Moment hierarchy for the spin-1/2 Heisenberg model on a modulated face-centred cubic lattice, J = (−1, 0.4, 0.2, 0.8)

Spins 1/2 sit on an infinite face-centred cubic lattice with a periodic pattern of couplings. Its 3D cell has one site (A), and A(0,0,1) is A shifted by (0,0,1) cells. Each cell's six bonds form four symmetry classes:
class 1, J₁ = −1: A–A(0,0,1), A–A(1,−1,0) (making sheets)
class 2, J₂ = 0.4: A–A(0,1,0) (making chains)
class 3, J₃ = 0.2: A–A(1,0,1) (making chains)
class 4, J₄ = 0.8: A–A(1,0,0), A–A(0,1,1) (making sheets)
H = Σ J Sᵢ·Sⱼ counts each bond once, with ħ = 1. Bound the ground-state energy per site, e.

Bounds and proved ranges are rounded outwards (lower ends down, upper ends up), and a tiny safety margin can shift even round values. Gaps and percentages come from the printed numbers.

Let c₁, c₂, c₃, c₄ be the means of ⟨S·S⟩ over each class. Then e = −2c₁ + 0.4 c₂ + 0.2 c₃ + 1.6 c₄. Adding angular momenta shows −c₁ ≥ −1/4 on a bond, 4c₄ ≥ −3/2 on a four-arm star (A, A(1,0,0), A(−1,0,0), A(0,1,1), A(0,−1,−1)), 2c₂ + 4c₄ ≥ −2 on a six-arm star (A, A(1,0,0), A(−1,0,0), A(0,1,0), A(0,−1,0), A(0,1,1), A(0,−1,−1)) and 2c₃ + 4c₄ ≥ −2 on a six-arm star (A, A(1,0,0), A(−1,0,0), A(1,0,1), A(−1,0,−1), A(0,1,1), A(0,−1,−1)). Multiplying by 2, 0.1, 0.2 and 0.1 and summing gives e ≥ −1.2500.

Any state bounds e from above. These repeat a unit along the given cell vectors, perhaps with commuting or disjoint gates on top, so that interval arithmetic can evaluate them on the infinite lattice.
optimized unit | repeated by | e ≤
two unentangled spins | (1,1,1) (1,−1,0) (0,0,1) | −1.05 + 10⁻⁶
two spins with 12 commuting gates exp(−iθSᶻSᶻ), one a bond, in local axes | (1,1,1) (1,−1,0) (0,0,1) | −1.1076
one 4-site cluster | (1,1,1) (1,−1,1) (1,−1,−1) | −1.0637
one 4-site cluster joined by one 4-site gate | (1,1,1) (1,−1,1) (1,−1,−1) | −1.0790

The matrix ⟨P†Q⟩ over any list of operators is positive semidefinite in every state. A ground state averaged over symmetries keeps its energy, so entries can be equated under translations and 4 point operations, and many vanish or coincide by spin symmetries and time reversal. Optimizing over the remaining entries, or moments, is a semidefinite program, whose dual certificate is verified in interval arithmetic. The list is centred on A, with 1 included, and reach is the sum of an operator's sites' distances from the centre, in bonds. For example, with A, A(0,0,1), A(0,1,0) as sites 0 to 2, the matrix's real part, summed over components, includes
P \ Q | S₀ | S₁ | S₂ | iS₀×S₁ | iS₀×S₂
S₀ | 3/4 | c₁ | c₂ | −c₁ | −c₂
S₁ | c₁ | 3/4 | ⟨S₁·S₂⟩ | c₁ | 0
S₂ | c₂ | ⟨S₁·S₂⟩ | 3/4 | 0 | c₂
iS₀×S₁ | −c₁ | c₁ | 0 | 3/8 − (1/2)c₁ | (1/2)⟨S₁·S₂⟩
iS₀×S₂ | −c₂ | 0 | c₂ | (1/2)⟨S₁·S₂⟩ | 3/8 − (1/2)c₂

rung | operators added (how many) | moments | e ≥ | relative gap to −1.1076 | uncertified c₁, c₂, c₃, c₄ | seconds
1 | Sᵢ to reach 1 (13) | 17 | −3.1501 | 184% | 0.750, −0.750, −0.750, −0.750 | <0.1
2 | Sᵢ·Sⱼ on bonds to reach 3 (120) | 530 | −1.2700 | 15% | 0.245, −0.302, −0.274, −0.378 | 0.4
3 | Sᵢ×Sⱼ on bonds to reach 2 (36) | 687 | −1.2243 | 11% | 0.247, −0.303, −0.280, −0.346 | 0.6
4 | rank-2 SᵢSⱼ on bonds to reach 2 (36) | 687 | −1.2241 | 11% | 0.247, −0.303, −0.280, −0.346 | 0.7
5 | three-spin products to reach 2 (264) | 1101 | −1.1697 | 5.6% | 0.245, −0.290, −0.273, −0.318 | 4
6 | products of spins two steps apart to reach 2 (252) | 2930 | −1.1385 | 2.8% | 0.239, −0.281, −0.264, −0.309 | 20
Rank 2 is the symmetric traceless part of the tensor product, and pairs two steps apart get all three products. Three-spin products live on connected triples, as Sᵢ(Sⱼ·Sₖ) and Sᵢ·(Sⱼ×Sₖ). The levels of an eight-arm star require 2c₂ + 2c₃ + 4c₄ ≥ −2.5, but rungs 1, 2, 3 and 4 have −6.000, −2.664, −2.550 and −2.550. Rung 5 has −2.398.

Starting from rung 5's −1.1697, each group of operators is either dropped or extended by one shell, and the extensions' gains were used to choose rung 6:
operators | e ≥ if dropped | next reach (how many) | moments | e ≥ if extended
Sᵢ | −1.1698 | 2 (55) | 2302 | −1.1593
Sᵢ·Sⱼ on bonds | −1.1989 | 4 (216) | 1622 | −1.1682
Sᵢ×Sⱼ on bonds | −1.1699 | 3 (120) | 1793 | −1.1565
rank-2 SᵢSⱼ on bonds | −1.1697 | 3 (120) | 1793 | −1.1697
products of spins two steps apart | absent | 2 (252) | 2930 | −1.1385
three-spin products | −1.2241 | not run | – | –
Dropping three-spin products costs most, 0.0544 or 88% of that rung's gap. Of the extensions that were run, that of products of spins two steps apart gains most, 0.0312 or 50% of that rung's gap. Adding Sᵢ×Sⱼ on bonds gained 0.0457 at first, but only 0.0002 of that is lost by dropping them now.

Rung 6 raises the −1.2500 worked out above to −1.1385, with a separate certificate that isn't printed. So −1.1385 ≤ e ≤ −1.1076, which is 0.0576 to 0.0885 below the unentangled state's −1.05. Quantum Monte Carlo on 1000 sites at temperature 1/40 gives an uncertified −1.1163 ± 0.0002, 72% of the way from the lower bound to the upper. Minimizing and maximizing a mean under rung 5 and e ≤ −1.1076 bounds it too.
symmetry-averaged mean | rung 6, uncertified | best trial state | proved range
c₁ | 0.239 | 0.240 | ≥ 0.205
c₂ | −0.281 | −0.271 | −0.372 to −0.187
c₃ | −0.264 | −0.258 | not run
c₄ | −0.309 | −0.293 | −0.351 to −0.265
S·S on A–A(1,1,1) (2 steps) | 0.242 | not run | ≥ 0.111
S·S on A–A(1,−1,1) (2 steps) | 0.233 | not run | ≥ 0.124
S·S on A–A(2,1,1) (3 steps) | −0.252 | not run | not run
S·S on A–A(2,−1,−1) (3 steps) | −0.241 | not run | not run

At other values of the spin S, rung 5 and a state with commuting gates, its repeating unit and angles chosen afresh for each row, give these bounds, beside the rung's uncertified means, all divided by S²:
S | e/S² ≥ | e/S² ≤ | relative gap | c₁ | c₂ | c₃ | c₄ | S·S on A–A(1,1,1)
1 | −4.4599 | −4.3113 | 3.4% | 0.99 | −1.09 | −1.06 | −1.14 | 1.00
3/2 | −4.3731 | −4.2734 | 2.3% | 0.99 | −1.06 | −1.04 | −1.10 | 1.00
2 | −4.3301 | −4.2547 | 1.8% | 1.00 | −1.05 | −1.03 | −1.07 | 1.00
5/2 | −4.3045 | −4.2436 | 1.4% | 1.00 | −1.04 | −1.03 | −1.06 | 1.00
3 | −4.2874 | −4.2363 | 1.2% | 1.00 | −1.03 | −1.02 | −1.05 | 1.00